Finite-size gap criteria for a 4-state chain with a matrix-product ground state

On an infinite chain with the states |0⟩, |1⟩, |2⟩, |3⟩, Ω has amplitudes ⋯A(s₁)A(s₂)⋯, where
A(0) = [[0,0], [0,1]]
A(1) = [[0,1], [0,1]]
A(2) = [[1,0], [0,0]]
A(3) = [[0,1], [1,2]]
In H = Σhᵢ, each h projects 2 adjacent sites on the kernel of their density matrix in Ω. Bound the bulk gap Δ.

All bounds are rounded outwards (lower ones down, upper ones up). The percentage width comes from the printed bounds, as does the percentage after “at least”, which is rounded down.

The entries of A(s₁)A(s₂) give the 2-site states that occur in Ω:
(1,1): |13⟩ + |22⟩ + |33⟩
(1,2): |10⟩ + |11⟩ + 2|13⟩ + |21⟩ + |23⟩ + |30⟩ + |31⟩ + 2|33⟩
(2,1): |03⟩ + |13⟩ + |32⟩ + 2|33⟩
(2,2): |00⟩ + |01⟩ + 2|03⟩ + |10⟩ + |11⟩ + 2|13⟩ + 2|30⟩ + 3|31⟩ + 5|33⟩
They span 4 of 16 dimensions. Products of length 1 span all 2×2 matrices and 2 sites have exactly 4 zero-energy states. So on any longer stretch those differ only by their end indices, and Ω is the infinite chain's only one. The range of h is the orthogonal complement, spanned by these orthogonal vectors (squared norms in brackets):
φ₁ = |02⟩ (1)
φ₂ = |12⟩ (1)
φ₃ = |20⟩ (1)
φ₄ = |00⟩ − |01⟩ (2); φ₅ = |10⟩ − |11⟩ (2); φ₆ = |21⟩ − |23⟩ (2); φ₇ = |00⟩ + |01⟩ − |03⟩ + |32⟩ (4); φ₈ = |03⟩ + |10⟩ + |11⟩ + |22⟩ − |30⟩ + |31⟩ + |32⟩ − |33⟩ (8); φ₉ = |00⟩ + |01⟩ + |03⟩ + |10⟩ + |11⟩ − 2|31⟩ − |32⟩ (10); φ₁₀ = 2|03⟩ − |10⟩ − |11⟩ − 2|13⟩ + 2|21⟩ + 3|22⟩ + 2|23⟩ + 5|30⟩ − |31⟩ + 2|32⟩ − |33⟩ (58); φ₁₁ = 3|00⟩ + 3|01⟩ + 8|03⟩ − 5|10⟩ − 5|11⟩ + 24|13⟩ − 8|21⟩ − 7|22⟩ − 8|23⟩ + 11|30⟩ + |31⟩ + 2|32⟩ − 17|33⟩ (1300); φ₁₂ = 58|00⟩ + 58|01⟩ + 63|03⟩ − 75|10⟩ − 75|11⟩ + 24|13⟩ + 92|21⟩ − 7|22⟩ + 92|23⟩ − 89|30⟩ + 41|31⟩ − 53|32⟩ − 17|33⟩ (52200)

H² is H plus anticommutators, and only those of overlapping terms can be negative. Projectors obey {h₁,h₂} ≥ −c(h₁ + h₂), where c² is the largest eigenvalue x < 1 of h₁h₂. Its distinct blocks with such an x above 0:
On the 61 states connected to |000⟩ h₁ and h₂ have ranks 45 and 45; x = 0.592
So c ≤ 0.77: H² ≥ (1 − 2c)H has coefficient −0.54 and fails.

Finite-size criteria. Let εₘ be the least nonzero level of m consecutive terms. Here ε₄ ≥ 0.2639, so for weights wⱼ the translates of (Σwⱼhⱼ)² sum to at least ε₄(Σwⱼ)²H/4, by Cauchy–Schwarz. That sum counts the products of terms n apart with weight qₙ = Σwⱼwⱼ₊ₙ. Compared with q₁H², it lacks only products of commuting terms, which are ≥ 0, and h² = h bounds its excess.
Knabe's flat weights: w = (1, 1, 1, 1), q = (4, 3, 2, 1), so 3H² + H ≥ (4²/4)·0.2639H, and Δ ≥ 0.0185.
Gosset and Mozgunov's j(m + 1 − j): w = (2, 3, 3, 2), q = (26, 21, 12, 4), so 21H² + 5H ≥ (10²/4)·0.2639H, and Δ ≥ 0.0760.

The transfer map E(X) = ΣA(s)XA(s)ᵀ is [[1,0,0,2], [0,0,1,3], [0,1,0,3], [1,2,2,6]] on X₁₁,X₁₂,X₂₁,X₂₂. From (x + 1)²(x − 1)(x − 8) = 0 its top eigenvalue is λ = 8, with left eigenvector L = [[1,2], [2,7]] and right R = [[2,3], [3,7]]. The next in modulus is 1, so the correlation length is 0.481.

Upper bound. Superpose, with phases zˣ = e^(ikx), the states in which site x has B in place of A, where B(0) = 0, B(1) = 0, B(2) = e₁₂, B(3) = e₂₂ in matrix units eᵢⱼ. A term of H feels only the copies with B under it, and each φ with N ≠ 0 contributes:
φ | N = ⟨φ|BA + zAB⟩ | tr(N†LNR)/‖φ‖²
φ₃ | e₁₂ | 7
φ₆ | −e₁₁ − e₁₂ | 15/2
φ₈ | −e₂₁ − 2e₂₂ | 147/4
φ₉ | −2e₂₂ | 98/5
φ₁₀ | 2e₁₁ + 6e₁₂ − e₂₁ + 2e₂₂ | 13
φ₁₁ | −8e₁₁ − 24e₁₂ − 17e₂₁ − 22e₂₂ | 35831/650
φ₁₂ | 92e₁₁ + 276e₁₂ − 17e₂₁ − 82e₂₂ | 1733/300
The sum 56453/390, over λ²tr(LR) = 4032, is the energy per site: 0.03590 at k = π. Less their component 17/63 along Ω, copies 0,1,2,3 sites apart overlap by 152/3969, −85/15876, 19/31752, −0.0000837, and the Fourier sum of all overlaps is the squared norm per site, 200/3969. So Δ ≤ 0.713. The single mode Σₓe^(ikx)(Oₓ − ⟨O⟩)Ω with O = |1⟩⟨1| and k = π gives 0.942. Optimizing B on 1, 2, 3, 4 sites (12, 48, 192, 768 parameters, 3 s) gives Δ ≤ 0.698, 0.684, 0.681, 0.680 at k = 0.

The lower bounds from each length follow. A semidefinite program also finds a γ for which H² − γH splits into positive m-term pieces and positive distant products, so Δ ≥ γ.
m | largest matrix | εₘ ≥ | Knabe | Gosset–Mozgunov | unknowns in the program | γ | seconds
2 | 61 | 0.2309 | none | none | 48 | fails (≈ −0.037) | 0.04
3 | 253 | 0.2150 | none | none | 1656 | 0.323 | 3
4 | 1021 | 0.2639 | 0.0185 | 0.0760 | – | not run | 0.8

So 0.323 ≤ Δ ≤ 0.680, a width of 53% of the upper bound. The level ε₄ ≤ 0.2640, with 14, 37, 36, 13% of its energy on successive terms, lies at least 18% below Δ: the ends put it inside the bulk gap.

Multiplying A(1) by t and rebuilding h gives these brackets, from γ on 3 terms and B on 3 sites:
t | correlation length | Δ
1/3 | 0.523 | 0.0687 to 0.195
1/2 | 0.515 | 0.112 to 0.321
1 | 0.481 | 0.323 to 0.681
2 | 0.520 | 0.391 to 0.393
3 | 0.497 | 0.288 to 0.290